Quantum Max Cut on a graph with 14 vertices and 24 edges

On 14 qubits, hᵢⱼ = (1 − SWAPᵢⱼ)/2 projects on a singlet. Bound the top eigenvalue λ of Σ hᵢⱼ over the 24 edges 1–2, 1–9, 1–11, 2–3, 2–4, 3–4, 3–6, 4–5, 4–9, 5–6, 5–8, 6–7, 6–11, 7–8, 7–12, 8–9, 8–14, 9–10, 10–11, 10–13, 11–12, 12–13, 12–14, 13–14.

Bounds are rounded outwards (lower ones down, upper ones up). Percentages come from the printed bounds, and the share of λ that the matching achieves is rounded down.

Any state's score bounds λ from below. A maximum cut, {1,4,6,8,10,12} | {2,3,5,7,9,11,13,14}, misses 2–3, 13–14, and scores 22/2 as a product state. Singlets on the matching 1–2, 3–6, 4–5, 7–12, 8–9, 10–11, 13–14 leave 1/4 on the other edges, and score 7 + 17/4 = 11.25.

From above, a star of d edges has Σh ≤ (d+1)/2, so the positive parts of 2⟨h⟩ − 1 form a fractional matching. Its dual, yᵢ + yⱼ ≥ 1 with y = 1/2 on every vertex, gives λ ≤ (24 + 7)/2 = 15.5.

Squares of Hermitian operators are nonnegative, and expand by h² = h and {hᵢⱼ, hᵢₖ} = (hᵢⱼ + hᵢₖ − hⱼₖ)/2. Images are under (1 10)(2 13)(3 14)(4 12)(5 7)(6 8)(9 11).
  (2 − (h₁,₂ + h₁,₉ + h₁,₁₁))² = 4 − 2(h₁,₂ + h₁,₉ + h₁,₁₁) − 0.5(h₂,₉ + h₂,₁₁ + h₉,₁₁), weight 15, 2 images
  (3 − 2(h₄,₅ + h₄,₉))² = 9 − 6(h₄,₅ + h₄,₉) − 2h₅,₉, weight 5, 2 images
  (5 − 2(h₃,₆ + h₅,₆ + h₆,₇ + h₆,₁₁))² = 25 − 10(h₃,₆ + h₅,₆ + h₆,₇ + h₆,₁₁) − 2(h₃,₅ + h₃,₇ + h₃,₁₁ + h₅,₇ + h₅,₁₁ + h₇,₁₁), weight 3, 2 images
  (3 − 2(h₂,₃ + h₂,₄ + h₃,₄))² = 9 − 6(h₂,₃ + h₂,₄ + h₃,₄), weight 5, 2 images
The weighted sum is ≥ 0, with constant 2×15×4 + 2×5×9 + 2×3×25 + 2×5×9 = 450. Dropping non-edges, each coefficient of −h should reach 30:
  1–2, 10–13: 15×2 = 30
  1–9, 10–11: 15×2 = 30
  1–11, 9–10: 15×2 = 30
  2–3, 13–14: 5×6 = 30
  2–4, 12–13: 5×6 = 30
  3–4, 12–14: 5×6 = 30
  3–6, 8–14: 3×10 = 30
  4–5, 7–12: 5×6 = 30
  4–9, 11–12: 5×6 = 30
  5–6, 7–8: 3×10 = 30
  5–8, 6–7: 3×10 = 30
  6–11, 8–9: 3×10 = 30
So λ ≤ 450/30 = 15.

Diagonalization certifies 13.6204 ≤ λ ≤ 13.6205. Measured from the lower end, the stars are 14% off and these squares 10%. At level k of a hierarchy, a semidefinite program finds the best sum of squares of degree-k polynomials in Paulis or swaps:
  Pauli level 1 (49 moments): λ ≤ 21.0977, 55% off
  swap level 1 (1582 moments, 1 s): λ ≤ 14.0315, 3.0% off
  Pauli level 2 (1582 moments, 2 s): λ ≤ 13.8335, 1.6% off

Uncertified ⟨h⟩ at swap level 1 (in brackets, the top eigenstate), for one edge of each symmetry class: 0.70 (0.78) on 1–2, 0.60 (0.59) on 1–9, 0.60 (0.54) on 1–11, 0.53 (0.11) on 2–3, 0.45 (0.59) on 2–4, 0.46 (0.60) on 3–4, 0.62 (0.67) on 3–6, 0.69 (0.61) on 4–5, 0.62 (0.59) on 4–9, 0.59 (0.60) on 5–6, 0.63 (0.59) on 5–8, 0.53 (0.54) on 6–11.

By the printed squares alone, the matching achieves 11.25/15 ≥ 75.0% of λ.